A particle in a heptomino

· · A · ·
· · B C D
E F G · ·

A to G are unit squares. Bound the lowest eigenvalue λ of the continuum −∇² in the lettered region, with ψ = 0 on its walls. How much does λ rise when one square is removed?

Bounds, including those on each rise, are rounded outwards (lower ones down, upper ones up). Gaps and rises come from the printed bounds.

Enlarging the region lowers λ, so the enclosing 5×3 box gives λ ≥ π²(1/25 + 1/9) ≥ 1.491. Rounding it into a disc of the same area 7 also lowers it (Faber–Krahn), so λ ≥ 2.4048²π/7 ≥ 2.595. Along a wall-to-wall chord of length ℓ, the kinetic energy is at least π²/ℓ² per unit probability. Summed over the axis-parallel chords through a point, 1/ℓ² is 1/9 + 1/9 = 2/9 in B and G; 1/9 + 1 = 10/9 in A, C, D, E and F. So λ ≥ 2π²/9 ≥ 2.193.

The inscribed 1×3 rectangle ABG gives λ ≤ 10π²/9 ≤ 10.97. A better trial state mixes the normalized ground states of three rectangles, each extended by zero: u₁ on ABG (1×3, level 10.97), u₂ on BCD (3×1, level 10.97) and u₃ on EFG (3×1, level 10.97). Where they overlap, (∫uᵢuⱼ, ∫∇uᵢ·∇uⱼ) is (0.256, 0.563) for u₁u₂; (0.128, 0.282) for u₁u₃. These are rounded to the safe side, and ψ = 10u₁ + 9u₂ + 4u₃ has ∫ψ² ≥ 253.32 and ∫|∇ψ|² ≤ 2284.99, so λ ≤ 9.021.

Hersch's method gives each shared edge its own number p, and adds p∫ψ² over that edge to the energy on one side and −p∫ψ² on the other, which changes nothing in total. Each square then separates into intervals with these Robin coefficients at their ends (∞ at walls), and λ is at least the lowest square's level. The table gives each interval's two coefficients and its ground state, with rounded constants and coordinates measured within the square, and adds up the exact levels, each rounded down.

square | x ends: ground state | y ends: ground state | level ≥
A | (∞, ∞): sin(πx) | (−1.9, ∞): sinh(1.80(1−y)) | 9.86 − 3.24 = 6.62
B | (∞, 1.8): sin(2.25x) | (0.4, 1.9): cos(1.28y − 0.30) | 5.04 + 1.63 = 6.67
C | (−1.8, 1.9): sinh(1.80(1−x) + 1.8) | (∞, ∞): sin(πy) | −3.24 + 9.86 = 6.62
D | (−1.9, ∞): sinh(1.80(1−x)) | (∞, ∞): sin(πy) | −3.24 + 9.86 = 6.62
E | (∞, −1.9): sinh(1.80x) | (∞, ∞): sin(πy) | −3.24 + 9.86 = 6.62
F | (1.9, −1.8): sinh(1.80x + 1.8) | (∞, ∞): sin(πy) | −3.24 + 9.86 = 6.62
G | (1.8, ∞): sin(2.25(1−x)) | (∞, −0.4): sin(1.26y) | 5.04 + 1.59 = 6.63

Hence λ ≥ 6.62, set by A, C, D, E and F. Subdividing tightens this. Each row below uses the optimal p on its grid for the lower bound, and Rayleigh–Ritz with piecewise biquadratic functions for the upper one. Graded parts grow as 1:3:5:… from both ends.

parts per side | numbers p | functions | lower | upper | gap/upper | time
1 | 6 | 13 | 6.66 | 7.94 | 16% | 7 ms
2 equal | 40 | 81 | 7.01 | 7.81 | 10% | 10 ms
4 equal | 192 | 385 | 7.34 | 7.73 | 5.0% | 30 ms
8 equal | 832 | 1665 | 7.53 | 7.71 | 2.3% | 90 ms
8 graded | 832 | 1665 | 7.604 | 7.688 | 1.1% | 80 ms
16 graded | 3456 | 6913 | 7.660 | 7.685 | 0.33% | 0.4 s

The certificate's 6.62 closes 79% of the gap between Faber–Krahn's 2.595 and the upper bound 7.685.

Removing a square can only raise λ. The same method encloses the new level, here for five of the squares, favouring the well-occupied ones, beside the (uncertified) probability that each held before. Rises are measured from [7.660, 7.685].

removed | probability | lower | upper | rise
A | 6.0% | 8.488 | 8.529 | 10% to 12%
B, which cuts off A and CD | 55% | 10.96 | 10.97 | 42% to 44%
C, which cuts off D | 13% | 9.207 | 9.233 | 19% to 21%
D | 0.5% | 7.709 | 7.751 | 0.31% to 1.2%
G, which cuts off EF | 21% | 9.380 | 9.407 | 22% to 23%